8 bosons with linear attraction and Coulomb repulsion in 2D

In the 2D continuum (ħ = 1), 8 bosons have H = Σ pᵢ²/2 + Σ (1/(4rᵢⱼ) + rᵢⱼ), with 28 pairs. Bound the lowest energy E at zero total momentum.

Final and intermediate bounds are rounded outwards (lower ones down, upper ones up), with their coefficients rounded in the safe direction. Gaps come from the printed numbers.

1. Hall and Post's identity. At zero total momentum Σ pᵢ² = Σ (pᵢ − pⱼ)²/8, so H is 1/4 of a sum over pairs of h = −∇² + 1/r + 4r.

2. A Coulomb envelope. Positive powers of r are convex in 1/r, so they lie above their tangents, and −∇² − g/r ≥ −g²/(2ℓ + 1)² at angular momentum ℓ.
Touching at r = 0.66, h ≥ −∇² + 5.28 − 0.7424/r ≥ 5.28 − 0.7424²/1 ≥ 4.728.
So E ≥ 7·4.728 ≥ 33.09.

3. Local energies. If φu > 0 and Q = r(h − ε)(φu)/φ ≥ 0, then h ≥ ε at that angular momentum, by Barta's inequality. The polynomial u is the series solution of Q = 0, cut off and rounded down.
ε = 5.5, φ = exp(−1.5r): Q = −ru″ − (1 − 3r)u′ + (2.5 − 7.75r + 4r²)u.
Then u = 1 + 2.5r gives Q ≥ 6r − 15.4r² + 10r³ ≥ 0, as 15.4² ≤ 4·6·10.
ε = 5.8, φ = exp(−2r): Q = −ru″ − (1 − 4r)u′ + (3 − 9.8r + 4r²)u.
Then u = 1 + 3r + 2.8r² gives Q ≥ 5.4r² − 15.5r³ + 11.2r⁴ ≥ 0, as 15.5² ≤ 4·5.4·11.2.
ε = 6.04, φ = exp(−2.7r): Q = −ru″ − (1 − 5.4r)u′ + (3.7 − 13.33r + 4r²)u.
Then u = 1 + 3.7r + 5.08r² + 3.14r³ gives Q ≥ 0.02r + 0.079r² + 9.569r³ − 21.54r⁴ + 12.56r⁵ ≥ 0, as 21.54² ≤ 4·9.569·12.56.
ε = 6.17, φ = exp(−3.3r): Q = −ru″ − (1 − 6.6r)u′ + (4.3 − 17.06r + 4r²)u.
Then u = 1 + 4.3r + 7.452r² + 6.783r³ + 3.346r⁴ gives Q ≥ 0.002r + 0.005r² + 0.00318r³ + 16.812r⁴ − 29.951r⁵ + 13.384r⁶ ≥ 0, as 29.951² ≤ 4·16.812·13.384.
The first polynomial gives E ≥ 7·5.5 = 38.5, and the last E ≥ 7·6.17 = 43.19.

4. A trial state. With all 8 in exp(−r²/2), the relative motion has the oscillator energy 7, half of it kinetic, and Σ⟨1/rᵢⱼ⟩ = 28·√(π/2) ≤ 35.093 and Σ⟨rᵢⱼ⟩ = 28·√(π/2) ≤ 35.093.

5. The upper bound. Stretching that state by t gives ⟨H⟩ ≤ 7/(2t²) + 8.7733/t + 35.093t. At t = 0.72, E ≤ 44.21.

Result: 43.19 ≤ E ≤ 44.21. Relative to the trial state's kinetic energy, (7/2)/0.72² ≈ 6.75, the gaps are 165% (Coulomb envelope), 84.6% (first polynomial) and 15.1% (last polynomial). The pair's numerical solution, which guided each ε, would give 43.83 (uncertified).

Second case. 8 bosons have H = Σ pᵢ²/2 + Σ (1/(2rᵢⱼ) + rᵢⱼ), with 28 pairs.

1. Hall and Post's identity. At zero total momentum Σ pᵢ² = Σ (pᵢ − pⱼ)²/8, so H is 1/4 of a sum over pairs of h = −∇² + 2/r + 4r.

2. A Coulomb envelope.
Touching at r = 0.8, h ≥ −∇² + 6.4 − 0.56/r ≥ 6.4 − 0.56²/1 = 6.0864.
So E ≥ 7·6.0864 ≥ 42.604.

3. Local energies.
ε = 6.7, φ = exp(−1.2r): Q = −ru″ − (1 − 2.4r)u′ + (3.2 − 8.14r + 4r²)u.
Then u = 1 + 3.2r gives Q ≥ 9.78r − 22.1r² + 12.8r³ ≥ 0, as 22.1² ≤ 4·9.78·12.8.
ε = 7.1, φ = exp(−2r): Q = −ru″ − (1 − 4r)u′ + (4 − 11.1r + 4r²)u.
Then u = 1 + 4r + 5.2r² gives Q ≥ 0.1r + 22r² − 41.8r³ + 20.8r⁴ ≥ 0, as 41.8² ≤ 4·22·20.8.
ε = 7.39, φ = exp(−2.6r): Q = −ru″ − (1 − 5.2r)u′ + (4.6 − 14.15r + 4r²)u.
Then u = 1 + 4.6r + 7.7r² + 6.0r³ gives Q ≥ 0.13r + 0.41r² + 30.6r³ − 54.1r⁴ + 24r⁵ ≥ 0, as 54.1² ≤ 4·30.6·24.
ε = 7.52, φ = exp(−3r): Q = −ru″ − (1 − 6r)u′ + (5 − 16.52r + 4r²)u.
Then u = 1 + 5r + 9.62r² + 9.43r³ + 4.87r⁴ gives Q ≥ 0.07r² + 0.0476r³ + 23.92r⁴ − 42.74r⁵ + 19.48r⁶ ≥ 0, as 42.74² ≤ 4·23.92·19.48.
The first polynomial gives E ≥ 7·6.7 = 46.9, and the last E ≥ 7·7.52 = 52.64.

4. A trial state. As in the last case.

5. The upper bound. Stretching that state by t gives ⟨H⟩ ≤ 7/(2t²) + 17.547/t + 35.093t. At t = 0.86, E ≤ 55.316.

Result: 52.64 ≤ E ≤ 55.316. Relative to the trial state's kinetic energy, (7/2)/0.86² ≈ 4.73, the gaps are 269% (Coulomb envelope), 178% (first polynomial) and 56.6% (last polynomial). The pair's numerical solution would give 53.757 (uncertified).